Barta's bound for the XXZ model on a 12-site fragment of the simple cubic lattice

For 12 spins 1/2, H = Σ (SᵢˣSⱼˣ + SᵢʸSⱼʸ + 2 SᵢᶻSⱼᶻ) over 17 bonds: 1–2, 1–3, 1–6, 2–7, 3–5, 3–9, 4–5, 4–11, 5–12, 6–7, 6–9, 7–10, 8–9, 8–11, 9–10, 9–12, 11–12. Bound the lowest energy E with total Sᶻ = 1, and the step from E to the lowest energy with Sᶻ = 2.

Bounds are rounded outwards (lower ones down, upper ones up) unless marked “about”, and the stars' minima are rounded down. Errors and the step's range come from the printed bounds.

Rotating the sublattice {1,5,7,9,11} by π about z (Marshall) makes every exchange element −1/2, so E ≥ min Hψ/ψ for any ψ > 0 on the 792 configurations with 5 spins down. If a counts antiparallel bonds, ψ = 1 has Hψ/ψ = 8.5 − 1.5a. As a is at most 17 and averages 17×2×5×7/(12×11) = 595/66, −17 ≤ E ≤ −5.022.

Take ψ = tᵃ with t = 1.45. Exchanging an antiparallel bond's spins adds −½t^(the change in a) to the diagonal energy. The worst configuration at each a:
a | configurations | down spins of the worst | Hψ/ψ
17 | 1 | {1,5,7,9,11} | −8.5 − ½(6t⁻³ + 6t⁻⁴ + 2t⁻⁵ + 3t⁻⁶) ≥ −10.481
14 | 8 | {1,4,7,9,11} | −5.5 − ½(t³ + 1 + t⁻¹ + t⁻² + 3t⁻³ + 4t⁻⁴ + 2t⁻⁵ + t⁻⁶) ≥ −9.262
13 | 18 | {5,6,7,9,11} | −4.5 − ½(t⁴ + t + t⁻¹ + 2t⁻² + 5t⁻³ + 3t⁻⁴) ≥ −9.416
12 | 44 | {1,5,7,8,11} | −3.5 − ½(t⁵ + 1 + 2t⁻¹ + 5t⁻² + 3t⁻³) ≥ −9.576
11 | 89 | {1,5,6,7,11} | −2.5 − ½(t⁶ + t + 1 + 3t⁻¹ + 3t⁻² + 2t⁻³) ≥ −10.448
10 | 144 | {4,6,7,9,12} | −1.5 − ½(t⁴ + t² + 2t + 2 + 4t⁻¹) ≥ −8.591
9 | 172 | {1,4,7,8,11} | −0.5 − ½(t⁵ + t⁴ + t³ + 1 + t⁻¹ + 2t⁻² + 2t⁻³) ≥ −9.088
8 | 150 | {1,4,6,7,11} | 0.5 − ½(t⁶ + t³ + 2t² + 2t + 2t⁻¹) ≥ −9.914
7 | 107 | {1,3,8,9,10} | 1.5 − ½(2t⁴ + 2t³ + t² + t + 1) ≥ −8.246
6 | 44 | {1,3,6,8,9} | 2.5 − ½(3t⁴ + 3t³) ≥ −8.704
5 | 11 | {1…5} | 3.5 − ½(t⁶ + 2t⁴ + 2t³) ≥ −8.617
4 | 2 | {1,2,3,6,7} | 4.5 − ½(t⁴ + t³ + 2t²) ≥ −1.338
3 | 2 | {1,2,6,7,10} | 5.5 − ½(2t⁴ + t³) ≥ −0.445
So E ≥ −10.481. Raising t worsens the row a = 11, and lowering it a = 17. Numerically, those values of a hold 2.8% and 72% of the true state's weight.

For comparison, a star of d bonds with Sᶻ = m has its lowest level at −Δ/4 − ½√((d+1)²/4 + (Δ² − 1)m²) if |m| ≤ (d − 1)/2, where Δ = 2 is the zz coupling. Its polarized states, at Δd/4, lie higher. H is the sum of the stars of 3 and 5 bonds around {1,5,7,9,11}, with the minima −0.5 − ½√(2² + 3×1²) and −0.5 − ½√(3² + 3×2²), so E ≥ −4×1.823 − 2.792 = −10.084.

The eigenvector certifies −9.60711 ≤ E ≤ −9.60710. Barta's and Rayleigh's bounds, each optimized, with parameters counted after symmetry and errors relative to that upper end:
  tᵃ (1 parameter): −10.473 (9.0%) and −9.145 (4.8%)
  a factor per bond and site (15 parameters, 0.1 s): −9.713 (1.1%) and −9.428 (1.9%)
  + pairs at distance 2 (28 parameters, 0.2 s): −9.677 (0.73%) and −9.564 (0.45%)
  + all pairs (35 parameters, 0.2 s): −9.661 (0.56%) and −9.571 (0.38%)
Rayleigh's best t is about 1.995, and at its unrounded value Barta's bound is about −51.8.

With 4 spins down, such functions give [−7.194, −6.933]. So by them alone the step lies between −7.194 + 9.571 = 2.377 and −6.933 + 9.661 = 2.728. That sector's eigenvector certifies [−6.97910, −6.97909], and the two eigenvectors narrow the difference to [2.628, 2.62802].